An atom without the Pauli principle: 26 bosons around a charge 26

In atomic units and in the continuum, 26 bosons of unit mass around a fixed charge 26 have H = Σ (pᵢ²/2 − 26/rᵢ) + Σ 1/rᵢⱼ, with 325 pairs. Bound the lowest energy E.

Final and intermediate bounds are rounded outwards (lower ones down, upper ones up). Gaps and percentages come from the printed numbers.

1. No repulsion. All 26 can be in 1s, so E ≥ −26·26²/2 = −8788.

2. Pair projections. Let Pᵢ project particle i on e^(−26r), outside which its energy is at least −169/2. Two particles in e^(−26r) have ⟨r₁₂⟩ = 35/416, so by Cauchy–Schwarz 1/rᵢⱼ ≥ (416/35)PᵢPⱼ. With n = Σ Pᵢ,
H ≥ −2197 − 507n/2 + (208/35)n(n − 1).
Raising n lowers this while n < 1365/64, so the worst n is 22: E ≥ −2197 − 5577 + 2745.6 ≥ −5029.

3. Onsager's inequality with a fitted potential. The kernel (1 − e^(−μr))/r < 1/r is positive definite, and completing its square about a potential u(r)/r with u(0) = 0 gives Σ 1/rᵢⱼ ≥ Σ u(rᵢ)/rᵢ − ½∫(u′² + u″²/μ²)dr − 13μ. Choose a positive orbital φ with the cusp 26, and read off the Φ = u/r that makes it the ground state of p²/2 − 26/r + Φ. The rows are at and near φ's optimized power.
For φ = y·e^(−14r) with y = 1/(1 + 12r), the level is −98 and Φ = 312y + 144y². Then u′ = 168y² + 288y³, u″ = −12(336y³ + 864y⁴) and dr = −dy/(12y²), so
∫u′² = (168²/3 + 168·144 + 0.8·144²)/12 ≤ 4183, ∫u″² = 12·(0.8·168² + 4·168·144 + 36·144²/7) ≤ 2712000,
and μ = 60 gives E ≥ −26·98 − 4183/2 − 2712000/(2·60²) − 780 ≥ −5797.
For φ = y^2.2·e^(−9.28r) with y = 1/(1 + 7.6r), the level is −43.0592 and Φ = 282.2336y + 203.3152y². Then u′ = 78.9184y² + 406.6304y³, u″ = −7.6(157.8368y³ + 1219.8912y⁴) and dr = −dy/(7.6y²), so
∫u′² = (78.9184²/3 + 78.9184·203.3152 + 0.8·203.3152²)/7.6 ≤ 6736, ∫u″² = 7.6·(0.8·78.9184² + 4·78.9184·203.3152 + 36·203.3152²/7) ≤ 2142000,
and μ = 50 gives E ≥ −26·43.0592 − 6736/2 − 2142000/(2·50²) − 650 ≥ −5566.

4. A trial state. All 26 in e^(−ζr), where ⟨1/r₁₂⟩ = 5ζ/8, have ⟨H⟩ = 13ζ² − 676ζ + 1625ζ/8. At ζ = 291/16, E ≤ −26·(291/16)²/2 ≤ −4300.

Result: −5029 ≤ E ≤ −4300. Relative to the trial energy's rise above step 1, 4488, the gaps are 16.2% (pair projections) and 28.2% (Onsager, fitted orbital). The best product state has −4423 (uncertified), 606 above the lower bound and 123 below the upper. For the power 2.2, the terms in μ come to about 1078, or 85.2% of that bound's gap of 1266.

Second case. 26 bosons of unit mass around a fixed charge 32 have H = Σ (pᵢ²/2 − 32/rᵢ) + Σ 1/rᵢⱼ, with 325 pairs.

1. No repulsion. All 26 can be in 1s, so E ≥ −26·32²/2 = −13312.

2. Pair projections. Let Pᵢ project particle i on e^(−32r), outside which its energy is at least −128. Two particles in e^(−32r) have ⟨r₁₂⟩ = 35/512, so by Cauchy–Schwarz 1/rᵢⱼ ≥ (512/35)PᵢPⱼ. With n = Σ Pᵢ,
H ≥ −3328 − 384n + (256/35)n(n − 1).
Raising n lowers this while n < 105/4, so the worst n is 26: E ≥ −3328 − 9984 + 33280/7 = −59904/7 ≥ −8558.

3. Onsager's inequality with a fitted potential. The kernel (1 − e^(−μr))/r < 1/r is positive definite, and completing its square about a potential u(r)/r with u(0) = 0 gives Σ 1/rᵢⱼ ≥ Σ u(rᵢ)/rᵢ − ½∫(u′² + u″²/μ²)dr − 13μ.
For φ = y^0.7·e^(−20.1r) with y = 1/(1 + 17r), the level is −202.005 and Φ = 441.49y + 171.955y². Then u′ = 269.535y² + 343.91y³, u″ = −17(539.07y³ + 1031.73y⁴) and dr = −dy/(17y²), so
∫u′² = (269.535²/3 + 269.535·171.955 + 0.8·171.955²)/17 ≤ 5543, ∫u″² = 17·(0.8·269.535² + 4·269.535·171.955 + 36·171.955²/7) ≤ 6725000,
and μ = 80 gives E ≥ −26·202.005 − 5543/2 − 6725000/(2·80²) − 1040 ≥ −9590.
For φ = y^1.4·e^(−16.6r) with y = 1/(1 + 11r), the level is −137.78 and Φ = 425.04y + 203.28y². Then u′ = 221.76y² + 406.56y³, u″ = −11(443.52y³ + 1219.68y⁴) and dr = −dy/(11y²), so
∫u′² = (221.76²/3 + 221.76·203.28 + 0.8·203.28²)/11 ≤ 8594, ∫u″² = 11·(0.8·221.76² + 4·221.76·203.28 + 36·203.28²/7) ≤ 4754000,
and μ = 70 gives E ≥ −26·137.78 − 8594/2 − 4754000/(2·70²) − 910 ≥ −9275.

4. A trial state. All 26 in e^(−ζr), where ⟨1/r₁₂⟩ = 5ζ/8, have ⟨H⟩ = 13ζ² − 832ζ + 1625ζ/8. At ζ = 387/16, E ≤ −26·(387/16)²/2 ≤ −7605.

Result: −8558 ≤ E ≤ −7605. Relative to the trial energy's rise above step 1, 5707, the gaps are 16.7% (pair projections) and 29.3% (Onsager, fitted orbital). The best product state has −7724 (uncertified). For the power 1.4, the terms in μ come to about 1395, or 83.5% of that bound's gap of 1670.